Entropy of a four-state model with exclusions up to second neighbours on the square lattice

Each site of the infinite square lattice is in one of the states a, b, c, d. Horizontal, vertical and diagonal neighbours may not form the pairs cd or dd, in either order. All allowed configurations have weight 1. Bound κ = lim Z^(1/N), where Z sums these weights on a rectangle of N sites with free boundaries. The entropy per site is ln κ.

Bounds are rounded outwards (lower ones down, upper ones up), and the gaps between them come from the printed numbers.

Let λₙ and μₙ be the growth factors of Z per row on an open strip and on a cylinder, with rows of n sites. Building Z column by column instead uses a matrix S that is symmetric, because the weights are mirror symmetric. Rayleigh's principle for S, with half of a strip as trial vector, gives κ^(n−m) ≥ λₙ/λₘ for odd m < n, and tr Sⁿ gives κⁿ ≤ μₙ for even n (Calkin–Wilf).

Each growth factor is the top eigenvalue of a transfer matrix T. Rows equivalent under spatial symmetry or exchanging a with b form one class, as do those joined by a slash, which continue alike. Entry (i, j) sums the weights of all rows of class j that can follow one of class i. Rows that are forbidden, or that nothing can follow, are left out.

Strip of 1, on a, c, d: T = [2 1 1; 2 1 0; 2 0 0] has the characteristic factor x² − 4x + 2, so λ₁ = 2 + √2 ≈ 3.4142.
Strip of 2, on aa/ab, ac/cc, ad: T = [4 5 4; 4 5 0; 4 0 0] has the characteristic factor x³ − 9x² − 16x + 80, so λ₂ ≈ 9.7997. Closing it changes nothing, so μ₂ = λ₂.
Strip of 3, on aaa/aab/aba, aac/abc, aad/abd, aca/acb/acc/cac/ccc, ada/adb/dad, cad: T = [8 8 8 11 6 4; 8 8 4 11 0 2; 8 4 4 0 0 0; 8 8 0 11 0 0; 8 0 0 0 0 0; 8 4 0 0 0 0] maps (45, 39, 20, 35, 12, 17) to (1357, 1171, 596, 1057, 360, 516), so 596/20 ≤ λ₃ ≤ 516/17. Numerically, λ₃ ≈ 30.113.
Cylinder of 3, on aaa/aab, aac/abc/acc/ccc, aad/abd: T = [8 19 12; 8 19 0; 8 0 0] has the characteristic factor x³ − 27x² − 96x + 1824, so μ₃ ≈ 28.107.
Strip of 4, on aaaa/aaab/aaba/aabb/abab/abba, aaac/aabc/abac/abbc, aaad/aabd/abad/abbd, aaca/aacb/aacc/abca/abcb/abcc, aada/aadb/abda/abdb, acac/acbc/acca/accb/accc/caac/cabc/cacc/cccc, acad/acbd/caad/cabd/ccad, adac/adbc, adad/adbd/daad/dabd: T = [16 16 16 24 16 25 20 8 12; 16 16 8 24 8 25 10 4 0; 16 8 8 12 8 0 0 0 0; 16 16 8 24 0 25 10 0 0; 16 8 8 0 0 0 0 0 0; 16 16 0 24 0 25 0 0 0; 16 8 0 12 0 0 0 0 0; 16 8 0 0 0 0 0 0 0; 16 0 0 0 0 0 0 0 0] maps (28, 24, 12, 23, 8, 21, 10, 7, 5) to (2545, 2197, 1076, 2105, 736, 1909, 916, 640, 448), so 448/5 ≤ λ₄ ≤ 736/8. Numerically, λ₄ ≈ 91.160.
Cylinder of 4, on aaaa/aaab/aabb/abab, aaac/aabc/abac, aaad/aabd/abad, aacc/abcc/acac/acbc/accc/cccc, acad/acbd, adad/adbd: T = [16 32 32 33 16 8; 16 32 8 33 4 0; 16 8 8 0 0 0; 16 32 0 33 0 0; 16 8 0 0 0 0; 16 0 0 0 0 0] maps (38, 33, 11, 31, 10, 7) to (3255, 2815, 960, 2687, 872, 608), so 2815/33 ≤ μ₄ ≤ 960/11. Numerically, μ₄ ≈ 85.968.

Each eigenvalue lies between a Rayleigh quotient and the largest ratio (Tv)ᵢ/vᵢ of a positive vector (Collatz–Wielandt), and what follows uses those enclosures unrounded, or the exact values. The table takes the best m, and gives the least gap so far in ln κ over the entropy, Δ ≈ 1.11 per site. The time at n = 5 includes finding μ₅.
n | m | κ ≥ | κ ≤ | gap/Δ | time
2 | 1 | 2.8702 | 3.1305 | 7.8% | <0.01 s
3 | 1 | 2.9698 | – | 4.7% | <0.01 s
4 | 3 | 3.0272 | 3.0450 | 0.53% | <0.01 s
5 | 3 | 3.0361 | – | 0.26% | 0.01 s
6 | 5 | 3.0413 | 3.0428 | 0.044% | 0.05 s
7 | 5 | 3.04210 | – | 0.021% | 0.05 s
8 | 7 | 3.042516 | 3.042618 | 0.0030% | 2 s
9 | 7 | 3.042573 | – | 0.0013% | 2 s

Parity matters here: λ₃/λ₂ = 3.073 exceeds κ and μ₃^(1/3) = 3.0404 is below κ. The trial vector may also weight the states a, b, c, d along each side of the strip: (3, 3, 3, 1) lifts √(λ₃/λ₁) from 2.9698 to 3.0408, and (3, 3, 3, 1) lifts √(λ₅/λ₃) from 3.03618 to 3.04248.

Altogether 3.042573 ≤ κ ≤ 3.042618, so 1.112703 ≤ ln κ ≤ 1.112719. With activities exp(∓0.01) for state c, μ₈ gives κ ≤ 3.033843 and κ ≤ 3.051516. By convexity, with κ ≥ 3.042573, its share ρ of the sites obeys 0.2873 ≤ ρ ≤ 0.2935.